4-state Potts model on the star lattice, with J₁, J₂, J₃, J₄ and J₅

The infinite star lattice has sites (0,−5), (−5,0), (5,0), (3,1), (1,3), (0,5), repeated with periods (4,4) and (−4,8), with metric R² = x² + xy + y². Each site has one of 4 colours s, and H = Σ J δ(sᵢ, sⱼ), counting each pair once, with couplings labelled by symmetry class.

class | R² | example | pairs per site
1 | 3 | (5,0) to (3,1) | 1
2 | 4 | (3,1) to (1,3) | 1/2
3 | 13 | (5,0) to (1,3) | 2
4 | 25 | (5,0) to (0,5) | 1
5 | 27 | (7,0) to (1,3) | 1

Bound the ground-state energy per site, E₀, for (J₁, J₂, J₃, J₄, J₅) = (4, 4, 4, −1, 3), (10, 8, 3, 1, 2), (5, −2, 3, 1, −5) and (20, 10, 4, 1, 1).

With spatial averages P = ⟨δ(sᵢ, sⱼ)⟩, the energy per site is E = J₁P₁ + (1/2)J₂P₂ + 2J₃P₃ + J₄P₄ + J₅P₅. An inequality that holds in every state of a small cluster can be averaged over all the cluster's symmetry images. That makes it a linear constraint on these moments in any configuration, periodic or not. Below, a, b, c, … are the values on a cluster's sites, in order, and brackets give the classes of their pairs. Each step adds a constraint that the last optimum violates, and minimizes E again. The steps were picked from a wider search, with the final certificate known.

For (4, 4, 4, −1, 3), E = 4P₁ + 2P₂ + 8P₃ − P₄ + 3P₅. Term by term, E ≥ −1 at the moments (P₁, P₂, P₃, P₄, P₅) = (0, 0, 0, 1, 0).
On the 5-site cluster a (4,−3), b (5,0), c (7,0), d (3,1), e (1,3) [bd in class 1; bc, de in 2; ab, ad, be, cd in 3; ac, ae, ce in 5], unit weights give ⟨Σ N²⟩ = 5 + 2P₁ + 4P₂ + 8P₃ + 6P₅ ≥ 4+1+1+1, or L₁ = −1 + P₁ + 2P₂ + 4P₃ + 3P₅ ≥ 0. Here N is the total weight of the sites of one colour, and 4 integers with a given sum have the least Σ N² when as equal as possible. It was −1 at the last optimum; now linear programming gives E ≥ 0 at (0, 0, 0, 1, 1/3).
On the 6-site cluster a (4,−3), b (4,−1), c (5,0), d (7,0), e (3,1), f (1,3) [bc, be, ce in 1; ab, cd, ef in 2; ac, ae, bd, bf, cf, de in 3; ad, af, df in 5], unit weights give ⟨Σ N²⟩ = 6 + 6P₁ + 6P₂ + 12P₃ + 6P₅ ≥ 4+4+1+1, or L₂ = −2 + 3P₁ + 3P₂ + 6P₃ + 3P₅ ≥ 0. It was −1; now E ≥ 1/3 at (0, 2/3, 0, 1, 0).
The certificate is E − 1/3 = (2/3)L₂ + 2P₁ + 4P₃ + (1 − P₄) + P₅, in which no term is negative. From above, a search of periodic cells suggests colour 1 where x + y ≡ 0, 5, 7, 12, 17, 27 mod 32; colour 2 for 1, 11, 16, 21, 23, 28; colour 3 for 4, 9, 19, 24, 29, 31; otherwise colour 4 (48-site cell). Per cell 0 of 48, 16 of 24, 0 of 96, 48 of 48 and 0 of 48 pairs are alike, which matches the optimum, so E₀ = 1/3.
Relative to the ordering energy (a uniformly random configuration’s energy minus this one’s), 4 − 1/3 = 11/3, the gap went 36%, 9.1%, 0, and dropping one constraint reopens it to 9.1% (L₂). For general couplings the multipliers are J₂/6 on L₂, (2J₁ − J₂)/2 on P₁, 2J₃ − J₂ on P₃, −J₄ on (1 − P₄) and (2J₅ − J₂)/2 on P₅. Varying J₂ alone, the proof holds for 0 ≤ J₂ ≤ 6. Below 0 the structure is beaten by colour 1 where x ≡ 0, 5, 7 mod 12; colour 2 for 4, 9, 11; otherwise colour 3 (18-site cell), with moments (0, 1, 0, 1, 0).

For (10, 8, 3, 1, 2), E = 10P₁ + 4P₂ + 6P₃ + P₄ + 2P₅. With L₁ and L₂, E ≥ 4/3 at (0, 0, 0, 0, 2/3).
On a (4,−1), b (5,0), c (7,0), d (3,1), e (1,3) [ab, ad, bd in 1; bc, de in 2; ac, ae, be, cd in 3; ce in 5], unit weights give ⟨Σ N²⟩ = 5 + 6P₁ + 4P₂ + 8P₃ + 2P₅ ≥ 4+1+1+1, or L₃ = −1 + 3P₁ + 2P₂ + 4P₃ + P₅ ≥ 0. It was −1/3; now E ≥ 5/3 at (0, 0, 1/6, 0, 1/3).
The certificate is E − 5/3 = (1/3)L₂ + L₃ + 6P₁ + P₂ + P₄. Take colour 1 at (3,−4), (−3,−1), (5,0), (−9,1), (1,3), (−5,5); colour 2 at (1,−4), (4,−1), (8,1), (−4,3), (0,5), (1,8); colour 3 at (1,−9), (5,−5), (−1,−3), (−5,0), (3,1), (−3,4); otherwise colour 4, with periods (8,8), (−8,16) (24-site cell). Per cell 0 of 24, 0 of 12, 8 of 48, 0 of 24 and 8 of 24 pairs are alike, which matches the optimum, so E₀ = 5/3.
Relative to the ordering energy, 23/4 − 5/3 = 49/12, the gap went 8.2%, 0, and dropping one constraint reopens it to 4.1% (L₂) or 8.2% (L₃). As P₃ = 1/6 − (1/6)L₂ + (1/2)L₃ − P₁ − (1/2)P₂, any configuration within ε of E₀ has 1/6 − (1/2)ε ≤ P₃ ≤ 1/6 + (1/2)ε.

For (5, −2, 3, 1, −5), E = 5P₁ − P₂ + 6P₃ + P₄ − 5P₅. With L₁ to L₃, E ≥ −6 at (0, 1, 0, 0, 1).
On (7,0), (3,1), (1,3) [bc in 2; ab in 3; ac in 5], weights 1, 1, −1 give ⟨Σ N²⟩ = 3 − 2P₂ + 2P₃ − 2P₅ ≥ 1, or L₄ = 1 − P₂ + P₃ − P₅ ≥ 0. It was −1; now E ≥ −5 at (0, 0, 0, 0, 1).
On (7,0), (1,3), (0,5) [bc in 1; ab in 5; ac in a further class 7, with R² = 39], weights −1, 1, 1 give ⟨Σ N²⟩ = 3 + 2P₁ − 2P₅ − 2P₇ ≥ 1, or 1 + P₁ − P₅ − P₇ ≥ 0. On a (4,−1), b (−4,1), c (1,3), d (−1,4) [cd in 1; ac in 3; ad in 4; bd in 5; bc in 7; ab in a further class 10, with R² = 52], weights 1, −1, 1, 1 give ⟨Σ N²⟩ = 4 + 2P₁ + 2P₃ + 2P₄ − 2P₅ − 2P₇ − 2P₁₀ ≥ 1+1, or 1 + P₁ + P₃ + P₄ − P₅ − P₇ − P₁₀ ≥ 0. On the regular hexagon a (3,−4), b (−1,−3), c (4,−1), d (−4,1), e (1,3), f (−3,4) [ab, ac, bd, ce, df, ef in 3; ad, ae, bc, bf, cf, de in 7; af, be, cd in 10], unit weights give ⟨Σ N²⟩ = 6 + 12P₃ + 12P₇ + 6P₁₀ ≥ 4+4+1+1, or −2 + 6P₃ + 6P₇ + 3P₁₀ ≥ 0. Adding these three with weights 3, 3 and 1 cancels P₇ and P₁₀ and leaves L₅ = 4 + 6P₁ + 9P₃ + 3P₄ − 6P₅ ≥ 0. It was −2; now E ≥ −13/3 at (0, 0, 0, 2/3, 1).
The certificate is E + 13/3 = L₄ + (1/3)L₅ + 3P₁ + 2P₃ + 2(1 − P₅). Take colour 1 where 4x − y ≡ 1, 5, 19, 23, 28, 44 mod 48; colour 2 for 8, 13, 17, 31, 35, 40; colour 3 for 7, 11, 16, 32, 37, 41; otherwise colour 4 (24-site cell). Per cell 0 of 24, 0 of 12, 0 of 48, 16 of 24 and 24 of 24 pairs are alike, which matches the optimum, so E₀ = −13/3.
Relative to the ordering energy, 3/2 + 13/3 = 35/6, the gap went 29%, 11%, 0, and dropping one constraint reopens it to 17% (L₄) or 11% (L₅). The simpler choice of colour 1 where 7x + 2y ≡ 1, 17 mod 18; colour 2 for 5, 7; colour 3 for 11, 13; otherwise colour 4 (18-site cell) has moments (0, 1/3, 0, 0, 1/3), so the certificate's nonzero terms are L₄ = 1/3, L₅ = 2 and 1 − P₅ = 2/3, and it lies 1/3 + (1/3)·2 + 2·(2/3) = 7/3 above the lower bound.

For (20, 10, 4, 1, 1), E = 20P₁ + 5P₂ + 8P₃ + P₄ + P₅. With L₁ to L₅, E ≥ 41/33 at (0, 0, 2/33, 0, 25/33).
On (3,−4), (5,0), (−1,4) [ab, bc in a further class 6, with R² = 28; ac in a further class 8′, with R² = 48], weights 1, −1, 1 give ⟨Σ N²⟩ = 3 − 4P₆ + 2P₈′ ≥ 1, or 1 − 2P₆ + P₈′ ≥ 0. On (4,−3), (−4,1), (1,3) [ac in 5; bc in 7; ab in 8′], weights −1, 1, 1 give ⟨Σ N²⟩ = 3 − 2P₅ + 2P₇ − 2P₈′ ≥ 1, or 1 − P₅ + P₇ − P₈′ ≥ 0. On a (3,−4), b (5,0), c (3,1), d (1,3) [bc in 1; cd in 2; bd in 3; ac in 4; ab in 6; ad in 7], weights −1, 1, 1, 1 give ⟨Σ N²⟩ = 4 + 2P₁ + 2P₂ + 2P₃ − 2P₄ − 2P₆ − 2P₇ ≥ 1+1, or 1 + P₁ + P₂ + P₃ − P₄ − P₆ − P₇ ≥ 0. On a (4,−1), b (5,0), c (3,1), d (1,3), e (−1,4), f (0,5) [ab, ac, bc, de, df, ef in 1; cd in 2; ad, bd, ce, cf in 3; ae, bf in 4; af, be in 6], unit weights give ⟨Σ N²⟩ = 6 + 12P₁ + 2P₂ + 8P₃ + 4P₄ + 4P₆ ≥ 4+4+1+1, or −2 + 6P₁ + P₂ + 4P₃ + 2P₄ + 2P₆ ≥ 0. Adding these four with weights 2, 2, 2 and 3 cancels P₆, P₇ and P₈′ and leaves L₆ = 20P₁ + 5P₂ + 14P₃ + 4P₄ − 2P₅ ≥ 0. It was −2/3; now E ≥ 15/11 at (0, 0, 1/11, 0, 7/11).
The certificate is E − 15/11 = (15/11)L₃ + (2/11)L₆ + (135/11)P₁ + (15/11)P₂ + (3/11)P₄. Take colour 1 at (0,−5), (4,−3), (−8,−1), (9,−1), (−4,1), (1,3), (7,5), (−1,9); colour 2 at (0,−7), (5,−5), (−8,−3), (−3,−1), (3,1), (8,3), (−5,5), (0,7); colour 3 at (1,−4), (4,−1), (−5,0), (7,0), (−9,1), (13,3), (−3,4), (9,4), (0,5), (3,8); otherwise colour 4, with periods (16,−8), (4,16) (36-site cell). Per cell 0 of 36, 0 of 18, 8 of 72, 0 of 36 and 20 of 36 pairs are alike, and the moments are (0, 0, 1/9, 0, 5/9), so 15/11 ≤ E₀ ≤ 13/9. The gap, (2/11)·(4/9) = 8/99, comes from L₆ = 4/9. The search did not close it.
Relative to the ordering energy, 35/4 − 13/9 = 263/36, the gap went 2.8%, 1.1%, and dropping one constraint widens it to 6.1% (L₃) or 2.8% (L₆). The simpler choice of colour 1 at (3,−4), (−3,−1), (5,0), (−9,1), (1,3), (−5,5); colour 2 at (1,−4), (4,−1), (8,1), (−4,3), (0,5), (1,8); colour 3 at (1,−9), (5,−5), (−1,−3), (−5,0), (3,1), (−3,4); otherwise colour 4, with periods (8,8), (−8,16) (24-site cell) has moments (0, 0, 1/6, 0, 1/3), so the certificate's nonzero term is L₆ = 5/3, and it lies (2/11)·(5/3) = 10/33 above the lower bound.

The searches whose results were kept took 0.3 s.